Hydrogen in a spherical cavity with a harmonic potential: Temple and Lehmann bounds

In atomic units, H = −½∇² − 1/r + 0.005r² acts in the 3D continuum region r < 4, with ψ = 0 at r = 4. Enclose E, the lowest level with ℓ = 3. Levels are counted within that sector.

Bounds, including intermediate ones, are rounded outwards (lower ones down, upper ones up). Gaps and percentages come from the printed numbers.

If E < ρ ≤ E₂, the second level, then (H − E)(H − ρ) ≥ 0. That gives Temple's E ≥ ⟨H⟩ − variance/(ρ − ⟨H⟩) whenever ⟨H⟩ < ρ. The term 0.005r² is at least 0. Removing the wall at r = 4 lowers every level, to the Coulomb level n = 3 + 2 = 5, so E₂ ≥ −1²/(2·5²) = −0.02000. A share 0.096 of the kinetic energy holds −1/r above its level n = 4, −0.03125/0.096. The other 0.904 sees the empty cavity, whose second level exceeds 3.391, so E₂ ≥ 0.904·3.391 − 0.03125/0.096 ≥ 2.739. The tangent 1/r ≤ (27/32)/r² + 8/27 turns the empty cavity's Bessel order 7/2 into 13/4. That function's second positive zero exceeds 10.09, so E₂ ≥ 10.09²/32 − 8/27 ≥ 2.885. Rounding down, take ρ = 2.8.

Put r = 4x and write the radial function as r³ f(x). On 0 < x < 1,
  Hf = [−25x f″ − 200f′ − (200 − 64x³)f]/(800x).
The measure is x⁸ dx, and f needs f(1) = 0. The first three basis functions are
  f₁ = 1 − x,  Hf₁ = 1/4 + (2/25)x² − (2/25)x³
  f₂ = x − x²,  Hf₂ = −(1/4)/x + 5/16 + (1/4)x + (2/25)x³ − (2/25)x⁴
  f₃ = x² − x³,  Hf₃ = −9/16 + (11/16)x + (1/4)x² + (2/25)x⁴ − (2/25)x⁵
i, j | ⟨fᵢ, fⱼ⟩ | ⟨fᵢ, Hfⱼ⟩ | ⟨Hfᵢ, Hfⱼ⟩
1, 1 | 1/495 | 739/257400 | 3266737/450450000
1, 2 | 1/660 | 1409/600600 | ≈0.00738585109
2, 2 | 1/858 | 72637/36036000 | 7568003/957206250
1, 3 | 1/858 | 3909/2002000 | ≈0.00747889067
2, 3 | 1/1092 | 13973/8008000 | ≈0.00827311818
3, 3 | 1/1365 | 53043/34034000 | ≈0.00886476610

Alone, f₁ has ⟨H⟩ = 739/520 ≈ 1.42 and variance 1.570. Subtracting 1.570/1.38 ≈ 1.14 gives E ≥ 0.28.
The 2×2 secular equation ε² − 5.25282ε + 4.81440 ≈ 0 has roots 1.1830 and 4.0699 (rounded up), so E ≤ 1.1830. Lehmann's vector, which maximizes the Temple bound, is near
  f = 11f₁ − 9f₂ = 11 − 20x + 9x²,
  Hf = (9/4)/x − 1/16 − (9/4)x + (22/25)x² − (8/5)x³ + (18/25)x⁴,
with ⟨H⟩ ≈ 1.1881 and variance 0.01769. Subtracting 0.01769/1.612 ≈ 0.0110 gives E ≥ 1.1771.
The 3×3 secular equation ε³ − 12.58127ε² + 38.52094ε − 29.59472 ≈ 0 has roots 1.1812, 2.9734 and 8.4268 (rounded up), so E ≤ 1.1812. Lehmann's vector is near
  f = 9f₁ − 12f₂ + 4f₃ = 9 − 21x + 16x² − 4x³,
  Hf = 3/x − 15/4 − (1/4)x + (43/25)x² − (42/25)x³ + (32/25)x⁴ − (8/25)x⁵,
with ⟨H⟩ = 719223/608600 ≈ 1.181766 and variance 0.003610. Subtracting 0.003610/1.618 ≈ 0.002231 gives E ≥ 1.17953.

More polynomials close the gap, which is given relative to Δ = E₂ − E ≈ 1.77:
functions | Ritz upper | Temple with Ritz's vector | Lehmann lower | gap/Δ | seconds
1 | 1.5 | 0.2 | 0.2 | 0.73 | 0.001
2 | 1.1830 | 1.1537 | 1.1771 | 0.0033 | 0.003
3 | 1.1812 | 1.1770 | 1.1796 | 9.0e-4 | 0.004
4 | 1.180724 | 1.180382 | 1.180634 | 5.1e-5 | 0.005
6 | 1.18071040 | 1.18070964 | 1.18071014 | 1.5e-7 | 0.009
8 | 1.18071037882 | 1.18071037819 | 1.18071037861 | 1.2e-10 | 0.01

The lower bound that each floor gives, with three functions (the last is min Hψ/ψ for a polynomial with one node):
floor | ρ | Lehmann
free atom | −0.02 | no bound
shared kinetic energy | 2.739 | 1.17956
inverse-square tangent | 2.885 | 1.17981
local energy | 2.95 | 1.17995
At ρ = 2.8, raising the lower bound from 1.1796 to 1.18071037861 closes 69% of the 3-function gap.

The sector's lowest level of H + g/r is concave in g, with slope ⟨1/r⟩. Local-energy bounds put it above 1.219500 at g = 0.1, above 1.141830 at g = −0.1 and below 1.180711 at g = 0. The two chords give 0.38789 ≤ ⟨1/r⟩ ≤ 0.38881.